The lowest Pᵉ level of four bosons on a centre of charge 5, from its neighbours in Z

Four identical spinless bosons of unit mass and charge −1 move around a fixed charge Z = 5. In the continuum and in atomic units, H = Σᵢ(pᵢ²/2 − 5/rᵢ) + Σᵢ<ⱼ 1/rᵢⱼ. The sector Pᵉ has L = 1 and even parity, with multiplets at E₁ ≤ E₂ ≤ …. Separate calculations give lower bounds on E₁ for two other values of the attracting charge Z, and for each a trial state with kinetic energy at most T, ⟨Σ1/rᵢ⟩ at least A and repulsion at most B:
Z | E₁ ≥ | T | A | B
4 | −14.2672 | 14.2260 | 8.0034 | 3.5618
6 | −34.9484 | 34.9474 | 12.7190 | 6.4194
What do these prove about E₁ at Z = 5, with no new integrals?

Bounds are rounded outwards (lower ones down, upper ones up), with square roots rounded up and E₁/Z² down. Gaps come from the printed bounds.

E₁ is a minimum over states, so each row gives an upper bound T − 5A + B. Shrinking all lengths by s makes that s²T − s(5A − B), whose least value is −(5A − B)²/(4T).
From Z = 4: 5A − B = 36.4552, so E₁ ≤ −22.2292 as it stands, and E₁ ≤ −23.3548 at s ≈ 1.2813.
From Z = 6: 5A − B = 57.1756, so E₁ ≤ −22.2282 as it stands, and E₁ ≤ −23.3854 at s ≈ 0.8180.

Without repulsion the sector begins with 1s²2p3p at −29.5139, so E₁ ≥ −(85/72)Z² ≥ −29.5139. Gaps below are measured from −23.3854, relative to the 6.1285 between these two.

1. In lengths 1/Z, H/Z² has a unit attracting charge and a positive repulsion of strength 1/Z. So E₁/Z² can only rise as Z falls, and E₁ ≥ (5/6)² × (−34.9484) ≥ −24.2698, a gap of 14%.
2. A minimum of linear functions of Z is concave, and lies above its chords. As 5 = (1/2)·4 + (1/2)·6, E₁ ≥ (1/2)(−14.2672) + (1/2)(−34.9484) ≥ −24.6078, a gap of 20%. Even −(85/72)Z² alone would lose (85/72) × 1 × 1 = 1.18 to this chord, against the 1.22 lost here.
3. Likewise E₁/Z² is concave in 1/Z. As 1/5 = (2/5)/4 + (3/5)/6, E₁ ≥ 25[(2/5)(−0.8917000) + (3/5)(−0.9707889)] ≥ −23.4789, a gap of 1.5%.
4. By the dilation above, √(−E₁) is a maximum of the linear functions (ZA − B)/(2√T), so it's convex in Z. Then √(−E₁) ≤ (1/2) × 3.777195 + (1/2) × 5.911718, and E₁ ≥ −23.4688, a gap of 1.4%.
5. Its slope never exceeds the limit √(85/72), so Z = 4 alone gives √(−E₁) ≤ 3.777195 + 1 × 1.086534, and E₁ ≥ −23.6559, a gap of 4.4%.

Thus −23.4688 ≤ E₁ ≤ −23.3854, by step 4. Uncertified, an interpolation of separate variational energies at Z = 4, 6, 10 and 18 gives E₁ ≈ −23.4078, and step 4 with those energies as inputs gives −23.4419. So of the gap of 0.0834, about 0.0224 is in the borrowed trial state, 0.0341 in the chord and 0.0269 in the given lower bounds.